Finite-size gap criteria for a qutrit chain with a matrix-product ground state

On an infinite chain with the states |0⟩, |1⟩, |2⟩, Ω has amplitudes ⋯A(s₁)A(s₂)⋯, where
A(0) = [[0,0], [1,0]]
A(1) = [[0,1], [1,1]]
A(2) = [[2,0], [0,1]]
In H = Σhᵢ, each h projects 2 adjacent sites on the kernel of their density matrix in Ω. Bound the bulk gap Δ.

All bounds are rounded outwards (lower ones down, upper ones up). The percentage width comes from the printed bounds, as does the percentage after “at least”, which is rounded down.

The entries of A(s₁)A(s₂) give the 2-site states that occur in Ω:
(1,1): |10⟩ + |11⟩ + 4|22⟩
(1,2): |11⟩ + |12⟩ + 2|21⟩
(2,1): 2|02⟩ + |10⟩ + |11⟩ + 2|12⟩ + |20⟩ + |21⟩
(2,2): |01⟩ + 2|11⟩ + |12⟩ + |21⟩ + |22⟩
They span 4 of 9 dimensions. Products of length 2 span all 2×2 matrices and 3 sites have exactly 4 zero-energy states. So on any longer stretch those differ only by their end indices, and Ω is the infinite chain's only one. The range of h is the orthogonal complement, spanned by these vectors:
|00⟩
|01⟩ − |02⟩ + |10⟩ − |11⟩ + |12⟩; |02⟩ − 2|20⟩; |01⟩ + |02⟩ − 2|12⟩ + |20⟩ + |21⟩; |02⟩ − 3|10⟩ − |11⟩ + |12⟩ + |22⟩

H² is H plus anticommutators, and only those of overlapping terms can be negative. Projectors obey {h₁,h₂} ≥ −c(h₁ + h₂), where c² is the largest eigenvalue x < 1 of h₁h₂. Its distinct blocks with such an x above 0:
On the 26 states connected to |001⟩ h₁ and h₂ have ranks 14 and 14; x = 0.620
So c ≤ 0.788: H² ≥ (1 − 2c)H has coefficient −0.576 and fails.

Finite-size criteria. Let εₘ be the least nonzero level of m consecutive terms. Here ε₅ ≥ 0.0587, so for weights wⱼ the translates of (Σwⱼhⱼ)² sum to at least ε₅(Σwⱼ)²H/5, by Cauchy–Schwarz. That sum counts the products of terms n apart with weight qₙ = Σwⱼwⱼ₊ₙ. Compared with q₁H², it lacks only products of commuting terms, which are ≥ 0, and h² = h bounds its excess.
Knabe's flat weights: w = (1, 1, 1, 1, 1), q = (5, 4, 3, 2, 1), so 4H² + H ≥ (5²/5)·0.0587H, which is empty unless ε₅ > 1/5.
Gosset and Mozgunov's j(m + 1 − j): w = (5, 8, 9, 8, 5), q = (259, 224, 154, 80, 25), so 224H² + 35H ≥ (35²/5)·0.0587H, which is empty unless ε₅ > 1/7.

The transfer map E(X) = ΣA(s)XA(s)ᵀ is [[4,0,0,1], [0,2,1,1], [0,1,2,1], [2,1,1,2]] on X₁₁,X₁₂,X₂₁,X₂₂. From (x − 1)(x − 5)(x² − 4x + 2) = 0 its top eigenvalue is λ = 5, with left eigenvector L = [[4,1], [1,2]] and right R = [[2,1], [1,2]]. The next in modulus is 3.414, so the correlation length is 2.62.

One site has density matrix [[4,7,6], [7,26,22], [6,22,40]]/70. A single mode Σₓe^(ikx)(Oₓ − ⟨O⟩)Ω is orthogonal to Ω, so Δ is at most its energy f/S, where f and S are the Fourier sums over all x of ⟨O₀†HOₓ⟩ and of the connected Cₓ = ⟨O₀†Oₓ⟩:
O | ⟨O⟩ | C₀, C₁, C₂ | f | k | S | Δ ≤
|0⟩⟨0| | 2/35 | 66/1225, −4/1225, −6/6125 | 0.0706 − 0.0269 cos k | 0 | 362/8575 | 1.04
|0⟩⟨1| | 1/10 | 253/700, −1/700, 1/500 | 0.498 − 0.0576 cos k | 0 | 521/1400 | 1.19
|0⟩⟨2| | 3/35 | 691/1225, 19/1225, 1/245 | 0.7671 − 0.1843 cos k | 0 | 0.6113 | 0.954
|1⟩⟨0| | 1/10 | 33/700, −1/700, 1/500 | 0.04696 − 0.01911 cos k | 0 | 81/1400 | 0.482
|1⟩⟨1| | 13/35 | 286/1225, 76/1225, 184/6125 | 0.200 + (3/334775) cos k | 0 | 0.537 | 0.373
|1⟩⟨2| | 11/35 | 579/1225, 73/2450, 47/1225 | 0.3517 − 0.1769 cos k | 0 | 0.8056 | 0.217
|2⟩⟨0| | 3/35 | 61/1225, 19/1225, 1/245 | 0.0395 + 0.00647 cos k | 0 | 832/8575 | 0.474
|2⟩⟨1| | 11/35 | 334/1225, 73/2450, 47/1225 | 0.2587 − 0.03894 cos k | 0 | 0.6056 | 0.363
|2⟩⟨2| | 4/7 | 12/49, 18/245, 184/6125 | 0.2086 + 0.04368 cos k | 0 | 968/1715 | 0.447
Optimizing a plane wave of one tensor B that replaces the A's on 1, 2, 3, 4, 5 sites (8, 24, 72, 216, 648 parameters, 2 s) gives Δ ≤ 0.0310, 0.0306, 0.0305, 0.0304, 0.0303 at k = 0.

The lower bounds from each length follow, but no length makes a finite-size criterion positive. A semidefinite program also finds a γ for which H² − γH splits into positive m-term pieces and positive distant products, so Δ ≥ γ.
m | largest matrix | εₘ ≥ | unknowns in the program | γ | seconds
2 | 26 | 0.2123 | 11 | 0.0140 | 0.02
3 | 80 | 0.1158 | 254 | 0.0225 | 0.1
4 | 242 | 0.0772 | 2927 | 0.0243 | 8
5 | 728 | 0.0587 | – | not run | 0.5

So 0.0243 ≤ Δ ≤ 0.0303, a width of 20% of the upper bound. The level ε₅ exceeds Δ by at least 93%.

Multiplying A(0) by t and rebuilding h gives these brackets, from γ on 3 terms and B on 4 sites:
t | correlation length | Δ
1/3 | 3.42 | 0.00275 to 0.00380
1/2 | 3.24 | 0.00608 to 0.00837
1 | 2.62 | 0.0225 to 0.0304
2 | 1.79 | 0.0766 to 0.0937
3 | 1.38 | 0.145 to 0.162